A ferromagnet with one antiferromagnetic bond on a graph of seven sites and ten bonds

For spins ½, Dᵢⱼ = 1/4 − Sᵢ·Sⱼ projects a pair on its singlet. Up to which K is the polarized state, of energy 0, a ground state?
  (a) H = 3D₁₂ + 2D₁₃ + 2D₂₃ + 4D₂₄ + 4D₃₅ + 4D₄₆ + 3D₄₇ + 2D₅₇ + 4D₆₇ − K·D₃₄
  (b) H = D₁₂ + D₂₃ + D₂₄ + 2D₃₄ + 2D₃₅ + 2D₄₆ + 2D₄₇ + D₅₇ + 2D₆₇ − K·D₁₃
  (c) H = D₁₂ + D₁₃ + 3D₂₄ + 3D₃₄ + 3D₃₅ + D₄₆ + 4D₄₇ + D₅₇ + D₆₇ − K·D₂₃
  (d) H = 2D₁₂ + 2D₁₃ + D₂₃ + 3D₂₄ + 2D₃₄ + 2D₃₅ + 3D₄₇ + D₅₇ + 2D₆₇ − K·D₄₆

Bounds are rounded outwards (lower ones down, upper ones up).

(a) By the octopus inequality of Caputo, Liggett and Richthammer, a star of positive couplings obeys Σᵢ JᵢDₖᵢ ≥ Σ JᵢJⱼDᵢⱼ/ΣJ, summed over the pairs of its ends, just as a star of conductances equals a mesh. Remove sites 1, 2, 5, 6 and 7 in turn:
  3D₁₂ + 2D₁₃ ≥ (6/5)D₂₃, making (16/5)D₂₃
  (16/5)D₂₃ + 4D₂₄ ≥ (16/9)D₃₄
  4D₃₅ + 2D₅₇ ≥ (4/3)D₃₇
  4D₄₆ + 4D₆₇ ≥ 2D₄₇, making 5D₄₇
  (4/3)D₃₇ + 5D₄₇ ≥ (20/19)D₃₄, making (484/171)D₃₄
So H ≥ (484/171 − K)D₃₄, whatever the number of flipped spins.

One flipped spin with amplitudes cᵢ has 2⟨ψ|Dᵢⱼ|ψ⟩ = (cᵢ − cⱼ)². Take the network's voltages, in reverse order: c₃ = 171, c₄ = 0,
  c₇ = (15c₄ + 4c₃)/19 = 36
  c₆ = (c₄ + c₇)/2 = 18
  c₅ = (2c₃ + c₇)/3 = 126
  c₂ = (4c₃ + 5c₄)/9 = 76
  c₁ = (3c₂ + 2c₃)/5 = 114
Then 2⟨ψ|H|ψ⟩ = 3·38² + 2·57² + 2·95² + 4·76² + 4·45² + 4·18² + 3·36² + 2·90² + 4·18² − 171²K = 82764 − 29241K. The threshold is exactly K = 484/171 ≈ 2.8304.

Subtracting the mean of c leaves this unchanged, and makes the squared norm 65509 − 541²/7 = 165882/7. At K = 3, then, the ground-state energy is at least 484/171 − 3 = −29/171 ≥ −0.1696 and at most (82764 − 87723)/(2·(165882/7)) ≤ −0.1046. Numerically (uncertified) it is −0.106.

(b) Remove sites 5, 6, 7, 4 and 2 in turn:
  2D₃₅ + D₅₇ ≥ (2/3)D₃₇
  2D₄₆ + 2D₆₇ ≥ D₄₇, making 3D₄₇
  (2/3)D₃₇ + 3D₄₇ ≥ (6/11)D₃₄, making (28/11)D₃₄
  D₂₄ + (28/11)D₃₄ ≥ (28/39)D₂₃, making (67/39)D₂₃
  D₁₂ + (67/39)D₂₃ ≥ (67/106)D₁₃
So H ≥ (67/106 − K)D₁₃.

The voltages are c₁ = 106, c₃ = 0,
  c₂ = (39c₁ + 67c₃)/106 = 39
  c₄ = (11c₂ + 28c₃)/39 = 11
  c₇ = (9c₄ + 2c₃)/11 = 9
  c₆ = (c₄ + c₇)/2 = 10
  c₅ = (2c₃ + c₇)/3 = 3
Then 2⟨ψ|H|ψ⟩ = 67² + 39² + 28² + 2·11² + 2·3² + 2·1² + 2·2² + 6² + 2·1² − 106²K = 7102 − 11236K. The threshold is exactly K = 67/106 ≈ 0.6321.

The squared norm becomes 13068 − 178²/7 = 59792/7. At K = 1, then, the ground-state energy is at least 67/106 − 1 = −39/106 ≥ −0.3680 and at most (7102 − 11236)/(2·(59792/7)) ≤ −0.2419. Numerically it is −0.256.

(c) Remove sites 1, 5, 6, 7 and 4 in turn:
  D₁₂ + D₁₃ ≥ (1/2)D₂₃
  3D₃₅ + D₅₇ ≥ (3/4)D₃₇
  D₄₆ + D₆₇ ≥ (1/2)D₄₇, making (9/2)D₄₇
  (3/4)D₃₇ + (9/2)D₄₇ ≥ (9/14)D₃₄, making (51/14)D₃₄
  3D₂₄ + (51/14)D₃₄ ≥ (51/31)D₂₃, making (133/62)D₂₃
So H ≥ (133/62 − K)D₂₃.

The voltages are c₂ = 62, c₃ = 0,
  c₄ = (14c₂ + 17c₃)/31 = 28
  c₇ = (6c₄ + c₃)/7 = 24
  c₆ = (c₄ + c₇)/2 = 26
  c₅ = (3c₃ + c₇)/4 = 6
  c₁ = (c₂ + c₃)/2 = 31
Then 2⟨ψ|H|ψ⟩ = 31² + 31² + 3·34² + 3·28² + 3·6² + 2² + 4·4² + 18² + 2² − 62²K = 8246 − 3844K. The threshold is exactly K = 133/62 ≈ 2.1452.

The squared norm becomes 6877 − 177²/7 = 16810/7. At K = 3, then, the ground-state energy is at least 133/62 − 3 = −53/62 ≥ −0.8549 and at most (8246 − 11532)/(2·(16810/7)) ≤ −0.6841. Numerically it is −0.720.

(d) Remove sites 1, 2, 3, 5 and 7 in turn:
  2D₁₂ + 2D₁₃ ≥ D₂₃, making 2D₂₃
  2D₂₃ + 3D₂₄ ≥ (6/5)D₃₄, making (16/5)D₃₄
  (16/5)D₃₄ + 2D₃₅ ≥ (16/13)D₄₅
  (16/13)D₄₅ + D₅₇ ≥ (16/29)D₄₇, making (103/29)D₄₇
  (103/29)D₄₇ + 2D₆₇ ≥ (206/161)D₄₆
So H ≥ (206/161 − K)D₄₆.

The voltages are c₄ = 161, c₆ = 0,
  c₇ = (103c₄ + 58c₆)/161 = 103
  c₅ = (13c₇ + 16c₄)/29 = 135
  c₃ = (8c₄ + 5c₅)/13 = 151
  c₂ = (2c₃ + 3c₄)/5 = 157
  c₁ = (c₂ + c₃)/2 = 154
Then 2⟨ψ|H|ψ⟩ = 2·3² + 2·3² + 6² + 3·4² + 2·10² + 2·16² + 3·58² + 32² + 2·103² − 161²K = 33166 − 25921K. The threshold is exactly K = 206/161 ≈ 1.2795.

The squared norm becomes 125921 − 861²/7 = 20018. At K = 2, then, the ground-state energy is at least 206/161 − 2 = −116/161 ≥ −0.7205 and at most (33166 − 51842)/(2·20018) ≤ −0.4664. Numerically it is −0.507.